Gap of a frustration-free condensate with 3 modes

N bosons with annihilators a, b, c have the Hamiltonian H/N, where H = B₁†B₁ + B₂†B₂ + 2B₃†B₃ + B₄†B₄ + B₅†B₅ + B₆†B₆ and
B₁ = 4a² − b²
B₂ = ab − ac
B₃ = 2ab − bc
B₄ = 2ac − bc
B₅ = 2ac − c²
B₆ = bc − c²
Bound the least nonzero level Δ as N → ∞.

All bounds are rounded outwards (lower ones down, upper ones up). The percentage width comes from the printed bounds.

H is a sum of positive terms hᵢⱼ, one for each pair of particles. On monomials in the creation operators it acts by differentiation, and is an integer matrix. Two particles: H = [[32,−8], [−8,2]] on a²,b²; H = [[9,−1,−4,0], [−1,9,−2,−4], [−4,−2,4,−2], [0,−2,−1,4]] on ab,ac,bc,c². So a pair term has norm 34.

Upper bounds. A condensate φ on which every B vanishes has zero energy. Move one boson to an eigenvector of the weighted sum of ∇B∇Bᵀ/|φ|². That state is an eigenstate of H/N up to an error of order 1/√N, so each nonzero eigenvalue x is at least Δ. For example, by amplitudes a:b:c,
1:2:2 has [[128,−40,−24], [−40,25,−5], [−24,−5,17]]/9, x(9x² − 170x + 400) = 0, so Δ ≤ (85 − 5√145)/9 ≤ 2.7547.

Lower bounds. H² sums products of pair terms that coincide (≥ 0), share one particle (T) or are disjoint (R ≥ 0). If T + tR ≥ κH for n particles and some fixed t, averaging over the n-subsets of N particles gives T + tR(n − 3)/(N − 3) ≥ κH(N − 2)/(n − 2). For large N the left side is at most H², so Δ ≥ κ/(n − 2). For n = 3, κ is the least generalized eigenvalue away from the zero mode. On the class of connected states on which H acts:
a³,a²b,a²c,ab²,abc,ac²,b³,b²c,bc²,c³: H = [[96,0,0,−8,0,0,0,0,0,0], [0,50,−2,0,−4,0,−24,0,0,0], [0,−2,50,0,−2,−4,0,−8,0,0], [−24,0,0,20,−1,0,0,−8,0,0], [0,−8,−4,−2,22,−4,0,−4,−12,0], [0,0,−4,0,−2,22,0,0,−4,−12], [0,−8,0,0,0,0,6,0,0,0], [0,0,−8,−8,−2,0,0,10,−2,0], [0,0,0,0,−6,−4,0,−2,12,−6], [0,0,0,0,0,−4,0,0,−2,12]], T = [[6144,0,0,−656,8,0,0,64,0,0], [0,1444,−164,8,−234,12,−528,32,48,0], [0,−164,1316,68,−94,−232,48,−200,56,48], [−1968,8,68,394,−16,4,0,−136,16,0], [48,−468,−188,−32,384,−84,192,−20,−236,84], [0,12,−232,4,−42,358,0,48,−52,−240], [0,−176,16,0,32,0,24,0,0,0], [192,32,−200,−136,−10,48,0,96,−12,12], [0,48,56,16,−118,−52,0,−12,146,−72], [0,0,16,0,14,−80,0,4,−24,126]], κ = −18.14
That proves nothing.

Lower bounds on Δ as n grows. Knabe's version uses only the n-particle gap ε and the pair term's norm, and the other columns are κ/(n − 2):
n | largest matrix | gap ε of H ≥ | Knabe (ε − 34)/(n − 2) | t = 0 | t = 1 | t = 100 | seconds
3 | 10 | 2.108 | none | fails (≈ −18) | fails (≈ −18) | fails (≈ −18) | 0.01
4 | 15 | 5.659 | none | fails (≈ −11) | fails (≈ −8.4) | 1.56 | 0.02
5 | 21 | 9.586 | none | fails (≈ −7.2) | fails (≈ −4.2) | 2.660 | 0.02
7 | 36 | 15.48 | none | fails (≈ −3.8) | 0.238 | 2.714 | 0.03
10 | 66 | 23.85 | none | fails (≈ −1.4) | 1.56 | 2.732 | 0.04
15 | 136 | 37.68 | 0.283 | 0.307 | 2.07 | 2.741 | 0.09
25 | 351 | 65.27 | 1.35 | 1.57 | 2.38 | 2.7477 | 0.7

So 2.7477 ≤ Δ ≤ 2.7547, a width of 0.25% of the upper bound. A worst state (uncertified) at n = 25, t = 100 has mean composition 11:44:45%, against 11:44:44% (100% in all before rounding) for the best condensate above.